Weighted clusters for the transverse-field Ising ferromagnet on the tetragonal lattice, J = (−1, −0.5), h = 5

Spins 1/2 with Pauli matrices X, Y, Z sit on the infinite tetragonal lattice (square layers in a simple stack). Its 3D cell has one site (A), and A(1,0,0) is A shifted by (1,0,0) cells. Each cell's three bonds form two symmetry classes:
class 1, J₁ = −1: A–A(1,0,0), A–A(0,1,0) (in a layer, making sheets)
class 2, J₂ = −0.5: A–A(0,0,1) (between layers, making chains)
H = Σ J ZᵢZⱼ − h Σ Xᵢ counts each bond once, with h = 5. Bound the ground-state energy per site, e.

Bounds are rounded outwards (lower ones down, upper ones up). Gaps and percentages come from the printed numbers.

Let z₁, z₂ be the means of ⟨ZZ⟩ over each class and x that of ⟨X⟩ over the sites. Then e = −2z₁ − 0.5 z₂ − 5x. A site's X term anticommutes with its half of its bonds, of norm 2.5. Their squares add, so e ≥ −√(5² + 2.5²) ≥ −5.5902.

Any state bounds e from above. These repeat a unit along the given cell vectors, perhaps with commuting or disjoint gates on top, so that interval arithmetic can evaluate them on the infinite lattice.
optimized unit | repeated by | e ≤
one unentangled spin | (1,0,0) (0,1,0) (0,0,1) | −5 + 10⁻⁶
one spin with 3 commuting gates exp(−iθSᶻSᶻ), one a bond, in local axes | (1,0,0) (0,1,0) (0,0,1) | −5.1094
one 15-site cluster | (2,−1,−1) (1,0,2) (0,3,0) | −5.0753
one 15-site cluster joined by three 4-site and one 3-site gate | (2,0,−1) (1,0,2) (0,3,0) | −5.1036

For Anderson's cluster bound, spread one cell's total couplings, −2 for z₁, −0.5 for z₂ and −5 for x, over the matching terms in a cluster, to make an operator W. Averaged over its symmetry copies, ⟨W⟩ = e in the ground state, so e ≥ λ for its lowest eigenvalue λ. The weights can be tuned, and other terms added with weights that cancel over equivalent places, since neither changes that average. These are six of 43 clusters tried with tuned weights, each the best trade-off of bound and simplicity in its size range, except III, picked as a weaker contrast:
I, A with four of its six neighbours: A, A(0,0,1), A(0,0,−1), A(0,1,0), A(0,−1,0)
II, A with its six neighbours: A, A(0,0,1), A(0,0,−1), A(1,0,0), A(−1,0,0), A(0,1,0), A(0,−1,0)
III, a class-1 square with four of its 16 neighbours: A, A(1,0,0), A(1,1,0), A(0,1,0), A(0,0,1), A(0,0,−1), A(1,1,1), A(1,1,−1)
IV, A with its six neighbours and two further sites: A, A(−1,0,0), A(0,0,1), A(0,0,−1), A(1,0,0), A(0,1,0), A(0,−1,0), A(−1,1,0), A(−1,−1,0)
V, A with its six neighbours and four further sites: A, A(0,0,1), A(0,0,−1), A(1,0,0), A(−1,0,0), A(0,1,0), A(0,−1,0), A(1,1,0), A(1,−1,0), A(−1,1,0), A(−1,−1,0)
VI, A with its six neighbours and six further sites: A, A(0,0,1), A(0,0,−1), A(0,0,2), A(0,0,−2), A(1,0,0), A(−1,0,0), A(0,1,0), A(0,−1,0), A(1,1,0), A(1,−1,0), A(−1,1,0), A(−1,−1,0)

The table has certified lower bounds on e, with the number of free weights in brackets. The gap is from a row's best bound to the best trial state's energy, relative to that energy's magnitude, 5.1094.
cluster | sites | bonds by class | equal weights | tuned weights | added pair terms | added three-site terms | gap | seconds
I | 5 | 2+2 | −5.5321 | −5.2819 (2) | none free | none free | 3.4% | <0.1
II | 7 | 4+2 | −5.4219 | −5.1867 (2) | none free | none free | 1.5% | 0.5
III | 8 | 4+4 | −5.5038 | −5.2462 (2) | −5.2415 (8) | −5.2415 (25) | 2.6% | 0.9
IV | 9 | 8+2 | −5.3118 | −5.1740 (9) | −5.1654 (38) | −5.1654 (188) | 1.1% | 6
V | 11 | 12+2 | −5.2758 | −5.1646 (4) | −5.1586 (12) | −5.1585 (48) | 0.96% | 3
VI | 13 | 12+4 | −5.2908 | −5.1630 (6) | −5.1525 (19) | not run | 0.84% | 8
On VI, tuned weights close 70% of the gap from −5.2908 and added pair terms 5.8%. The 7 sites of II beat the 8 of III by 0.0548.

Number the sites of IV from 1 to 9. Each row's terms share its weight evenly.
for | terms | equal weight | mean in a ground state of that W | tuned weight
z₁ | 1–2 | −0.25 | 0.324 | −0.5
z₁ | 1–5 | −0.25 | 0.254 | −0.4
z₁ | 1–6, 1–7 | −0.5 | 0.293 | −0.9
z₁ | 2–8, 2–9 | −0.5 | 0.278 | −0.1
z₁ | 6–8, 7–9 | −0.5 | 0.270 | −0.1
z₂ | 1–3, 1–4 | −0.5 | 0.254 | −0.5
x | 1 | −5/9 | 0.817 | −3.3
x | 2 | −5/9 | 0.890 | −0.5
x | 3, 4 | −10/9 | 0.965 | −0.2
x | 5 | −5/9 | 0.965 | −0.2
x | 6, 7 | −10/9 | 0.926 | −0.7
x | 8, 9 | −10/9 | 0.930 | −0.1
Equal weights let x be 0.817 on site 1 but 0.965 on the equivalent site 5. Tuning gives these two terms the weights −3.3 and −0.20, and both means become 0.944 in a mixture of the tuned W's lowest states. With these rounded weights, interval Cholesky factorization proves W ≥ −5.1746, so e ≥ −5.1746. The table's −5.1740 comes from a separate certificate, with the weights tuned to seven decimals.

That optimum still tells apart operators that the lattice makes equivalent. Added terms equalize the set below, the best of up to four tried, using two of the 29 further free weights.
added terms | mean beforehand | weight
Z₁Z₈, Z₁Z₉ | 0.097 | −0.17
Z₂Z₆, Z₂Z₇ | 0.150 | 0.08
Z₅Z₆, Z₅Z₇ | 0.172 | 0.09
The twelve earlier weights are now −0.5, −0.46, −0.95, −0.06, −0.03, −0.5, −3.72, −0.32, −0.25, −0.17, −0.44, −0.1. With this rounding, W ≥ −5.1679, so e ≥ −5.1679, a gain of 0.0067. The table's −5.1654 comes from a separate certificate, with all 38 free weights tuned to seven decimals.

The best lower bound is the table's entry for VI with added pair terms, whose certificate isn't printed. So −5.1525 ≤ e ≤ −5.1094, which is 0.1094 to 0.1525 below the unentangled state's −5. Quantum Monte Carlo on 1000 sites at temperature 1/10 gives an uncertified −5.1175 ± 0.0018, 81% of the way from the lower bound to the upper.
uncertified mean | optimum of cluster VI | best trial state | difference × coefficient in e
z₁ | 0.1616 | 0.0947 | 0.1338
z₂ | 0.1269 | 0.0470 | 0.0400
x | 0.9531 | 0.9793 | −0.1310
The last column adds up to 0.0428, which differs from cluster VI's gap of 0.0431 owing to rounding.

Retuning cluster V, without added terms, at other values of h gives these bounds, beside its uncertified means:
h | e ≥ | z₁ | z₂ | x
2 | −2.9065 | 0.83 | 0.83 | 0.41
3 | −3.4462 | 0.57 | 0.56 | 0.68
4 | −4.2427 | 0.29 | 0.27 | 0.88
6 | −6.1255 | 0.13 | 0.10 | 0.97
7 | −7.1018 | 0.10 | 0.08 | 0.98
9 | −9.0743 | 0.07 | 0.05 | 0.99
Used as a trial state at another h, the original ground state has energy e + (−x)(h − 5), which can't be below that row's bound. Since e ≤ −5.1094, h = 9 gives x ≤ (−9.0743 + 5.1094)/(−4) ≤ 0.992 and h = 4 gives x ≥ (−4.2427 + 5.1094)/1 ≥ 0.866.